Flux 0 or π in the Hubbard model on a chain with triangles and three sites per cell

Spin-½ electrons move on an infinite one-dimensional lattice with sites A, B and C in each cell. Each cell's bonds, with the far end's cell offset in brackets, are of four types:
  α: A–B
  β: B–C
  γ: A–A(1)
  δ: A–B(1), B–A(1)
Coordination numbers are 5 for A, 4 for B, and 1 for C.

  H = −Σ_bonds t T_ij + Σ_sites U d_i,

with T_ij = Σ_σ (c†_iσ c_jσ + h.c.), n_i = n_i↑ + n_i↓ and d_i = n_i↑ n_i↓. Here t = 1 and U = 2. In a second model t has the opposite sign on A–B, in every cell. Which has the lower ground-state energy per site e, at n = 1/3, 2/3, 1, 4/3 and 5/3 electrons per site?

Bounds are rounded outwards (lower ones down, upper ones up). Gaps come from the printed numbers.

Only the product of signs around a ring matters. The mean diagonal element of the k-th power of the matrix −t_ij sums closed walks of k steps. For k = 2 to 5 it is 10/3, −4, 30 and −80 in the first model, and 10/3, 4, 30 and 80 in the second, so rings of three sites tell them apart.

Lower bounds come from Anderson's argument. In a symmetry-averaged state equivalent terms have equal means, so one cell of H − μ Σ n_i has the same mean as any cluster operator h with the same total coefficient for each type of term. That mean is at least the lowest level of h over all particle numbers. In the second model the symmetries may change signs of c, so within a type a hopping on a reversed bond counts with a minus sign. The coefficients are optimized on the sites A0 B0 C0 A1, and then on A0 A1 B1 C1 A2 B2 C2 A3, there with T_ij and S_i·S_j allowed on further pairs (S_i the spin at i), in 5 s a point. Sites are named by position, so B1 is site B of cell 1. Upper bounds are from matrix-product states of bond dimension up to 56. The gap between the two is given relative to the energy that the upper bound gains over uncorrelated sites, filled at random so as to minimize just the on-site terms.

For the first model at n = 1, with sites numbered from 1 as listed, the coefficients on four sites, at μ = 1.22, round to
  h = −T_12 − T_23 − T_14 − 2 T_24 + 0.24 d_1 + 1.76 d_4 + 2 d_2 + 2 d_3 − 0.29 n_1 − 0.93 n_4 − 1.22 n_2 − 1.22 n_3.
With 0, 1, 2, … electrons the lowest levels are about 0.00, −3.85, −7.16, −8.306, −8.306, −7.62, −6.73, −4.36, −1.32. The proved minimum gives e ≥ [−8.3062 + 1.22 × 3]/3 ≥ −1.549.

For the second, the coefficients on four sites, at μ = 0.78, round to
  h = T_12 − T_23 − T_14 − 2 T_24 + 0.24 d_1 + 1.76 d_4 + 2 d_2 + 2 d_3 + 0.05 n_1 − 0.83 n_4 − 0.78 n_2 − 0.78 n_3.
The levels are about 0.00, −3.04, −5.41, −6.30, −6.986, −6.986, −5.84, −2.53, 1.32. The proved minimum gives e ≥ [−6.9862 + 0.78 × 3]/3 ≥ −1.549.

The table's other lower bounds, including all those on 8 sites, come from separate certificates that are not shown. Unless stated otherwise, what follows uses the better lower bound in each row.
n | model | lower bound, 4 sites | lower bound, 8 sites | upper bound | uncorrelated sites | gap
1/3 | first | −1.344 | −1.090 | −0.986 | 0 | 11%
1/3 | second | −0.820 | −0.771 | −0.703 | 0 | 9.7%
2/3 | first | −1.772 | −1.318 | −1.222 | 0 | 7.9%
2/3 | second | −1.400 | −1.142 | −1.025 | 0 | 11%
1 | first | −1.549 | −1.118 | −1.017 | 0 | 9.9%
1 | second | −1.549 | −1.118 | −1.017 | 0 | 9.9%
4/3 | first | −0.734 | −0.476 | −0.358 | 0.667 | 12%
4/3 | second | −1.106 | −0.651 | −0.555 | 0.667 | 7.9%
5/3 | first | 0.513 | 0.562 | 0.630 | 1.333 | 9.7%
5/3 | second | −0.010 | 0.243 | 0.348 | 1.333 | 11%

The second energy minus the first lies, at
  n = 1/3: between −0.771 + 0.986 = 0.215 and −0.703 + 1.090 = 0.387, so the first model is lower.
  n = 2/3: between −1.142 + 1.222 = 0.08 and −1.025 + 1.318 = 0.293, so the first model is lower.
  n = 1: between −1.118 + 1.017 = −0.101 and −1.017 + 1.118 = 0.101, so these bounds do not decide. The energies are in fact equal: up to signs of c the second model reverses every t, and so does particle–hole conjugation.
  n = 4/3: between −0.651 + 0.358 = −0.293 and −0.555 + 0.476 = −0.079, so the second model is lower.
  n = 5/3: between 0.243 − 0.630 = −0.387 and 0.348 − 0.562 = −0.214, so the second model is lower.
The 4-site bounds already decide n = 1/3 and 5/3. By continuity the two energies cross between n = 2/3 and 4/3.